Weighted clusters for a compass-type model on the star lattice, K = (1, 1)

Spins 1/2 with Pauli matrices σ = (X, Y, Z) sit on the infinite star lattice (3.12²). Its 2D cell has six sites (A1 to A6), and A4(0,−1) is A4 shifted by (0,−1) cells. Each cell's nine bonds form two symmetry classes:
class 1, K₁ = 1: x-bonds A1–A2, A1–A6, A2–A6; y-bonds A3–A4, A3–A5, A4–A5 (making triangles)
class 2, K₂ = 1: z-bonds A1–A4(0,−1), A2–A3, A5–A6(1,0) (making dimers)
H = Σ K σᵞᵢσᵞⱼ counts each bond once. Here γ is the bond's own axis. Bound the ground-state energy per site, e.

Bounds are rounded outwards (lower ones down, upper ones up). Gaps and percentages come from the printed numbers.

Let k₁, k₂ be the means of ⟨σᵞσᵞ⟩ over each class. Then e = k₁ + 0.5 k₂. A symmetry that permutes the bonds' axes permutes X, Y and Z with them, by a rotation that includes time reversal if the permutation is odd. A site's half of its bonds splits by axis into anticommuting sums, with norms (1, 0.5) at A1. Their squares add, so e ≥ −√(1² + 0.5²) ≥ −1.1181.

Any state bounds e from above. These repeat a unit along the given cell vectors, perhaps with commuting or disjoint gates on top, so that interval arithmetic can evaluate them on the infinite lattice.
optimized unit | repeated by | e ≤
six unentangled spins | (1,0) (0,1) | −0.5 + 10⁻⁶
six spins with 9 commuting gates exp(−iθSᶻSᶻ), one a bond, in local axes | (1,0) (0,1) | −0.6591
one 15-site and one 9-site cluster | (2,−4) (1,0) | −0.6605
one 12-site cluster joined by three 4-site gates | (1,0) (1,−2) | −0.6619

For Anderson's cluster bound, spread one cell's total couplings, 6 for k₁ and 3 for k₂, over the matching terms in a cluster, to make an operator W. Averaged over its symmetry copies, ⟨W⟩ = 6e in the ground state, so e ≥ λ/6 for its lowest eigenvalue λ. The weights can be tuned, and other terms added with weights that cancel over equivalent places, since neither changes that average. These are six of 39 clusters tried with tuned weights, each the best trade-off of bound and simplicity in its size range, except V, picked as a weaker contrast:
I, A1 with its three neighbours: A1, A4(0,−1), A2, A6
II, a class-2 bond with its four neighbours and one further site: A1, A4(0,−1), A6, A2, A3(0,−1), A5(0,−1), A3
III, A1 with its three neighbours and four further sites: A1, A4(0,−1), A2, A6, A3(0,−1), A5(0,−1), A3, A5(−1,0)
IV, A1 with its three neighbours and six further sites: A1, A4(0,−1), A2, A6, A3, A5(−1,0), A5, A3(−1,0), A4, A4(−1,0)
V, a class-2 bond with its four neighbours and four further sites: A1, A4(0,−1), A2, A6, A3(0,−1), A5(0,−1), A3, A2(0,−1), A5(−1,0), A6(1,−1)
VI, a class-1 triangle with its three neighbours and six further sites: A1, A2, A6, A3, A4(0,−1), A5(−1,0), A4, A5, A3(−1,0), A3(0,−1), A4(−1,0), A5(0,−1)

The table has certified lower bounds on e, with the number of free weights in brackets. The gap is from a row's best bound to the best trial state's energy, relative to that energy's magnitude, 0.6619.
cluster | sites | bonds by class | equal weights | tuned weights | added pair terms | added four-site terms | gap | seconds
I | 4 | 3+1 | −0.8334 | −0.7153 (1) | −0.7153 (4) | none free | 8.1% | 0.1
II | 7 | 6+2 | −0.7493 | −0.6900 (6) | −0.6900 (42) | not run | 4.2% | 0.4
III | 8 | 6+3 | −0.7441 | −0.6850 (4) | −0.6850 (27) | not run | 3.5% | 0.4
IV | 10 | 9+3 | −0.7621 | −0.6763 (5) | −0.6763 (45) | not run | 2.2% | 2
V | 10 | 6+5 | −0.7032 | −0.6850 (2) | −0.6850 (15) | not run | 3.5% | 0.5
VI | 12 | 12+3 | −0.7743 | −0.6755 (2) | −0.6755 (12) | not run | 2.1% | 2
On VI, tuned weights close 88% of the gap from −0.7743 and added pair terms none.

Number the sites of IV from 1 to 10. Each row's terms share its weight evenly.
for | terms | equal weight | mean in a ground state of that W | tuned weight
k₁ | 1–3, 1–4 | 4/3 | −0.202 | 2.131
k₁ | 3–4 | 2/3 | −0.202 | 1.248
k₁ | 5–7, 6–8 | 4/3 | 0.000 | 1.063
k₁ | 5–9, 6–10 | 4/3 | 0.000 | 1.063
k₁ | 7–9, 8–10 | 4/3 | −1.000 | 0.495
k₂ | 1–2 | 1 | −0.945 | 0.251
k₂ | 3–5, 4–6 | 2 | −0.945 | 2.749
Equal weights let k₁ be −1.000 on 7–9 but 0.000 on the equivalent 5–7. Tuning gives these two terms the weights 0.25 and 0.53, and both means become −0.272 in a mixture of the tuned W's lowest states. With these rounded weights, interval Cholesky factorization proves W ≥ −4.0583, so e ≥ −0.6764. The table's −0.6763 comes from a separate certificate, with the weights tuned to seven decimals.

The best lower bound is the table's entry for VI with tuned weights, whose certificate isn't printed. So −0.6755 ≤ e ≤ −0.6619, which is 0.1619 to 0.1755 below the unentangled state's −0.5. Diagonalizing 12 sites with periods (1,0) (1,−2) gives an uncertified −0.6830, which the lower bound rules out for the infinite lattice.
uncertified mean | optimum of cluster VI | best trial state | difference × coefficient in e
k₁ | −0.2714 | −0.2585 | 0.0129
k₂ | −0.8079 | −0.8067 | 0.0006
The last column adds up to 0.0135, which differs from cluster VI's gap of 0.0136 owing to rounding.

Retuning cluster IV, without added terms, at other values of K₂ gives these bounds, beside its uncertified means:
K₂ | e ≥ | k₁ | k₂
0.25 | −0.4044 | −0.33 | −0.62
0.5 | −0.4868 | −0.31 | −0.70
0.75 | −0.5782 | −0.29 | −0.76
1.25 | −0.7798 | −0.25 | −0.85
1.5 | −0.8873 | −0.23 | −0.87
2 | −1.1110 | −0.20 | −0.91
Used as a trial state at another K₂, the original ground state has energy e + (0.5 k₂)(K₂ − 1), which can't be below that row's bound. Since e ≤ −0.6619, K₂ = 2 gives k₂ ≥ (−1.1110 + 0.6619)/0.5 ≥ −0.899 and K₂ = 0.5 gives k₂ ≤ (−0.4868 + 0.6619)/(−0.25) ≤ −0.700.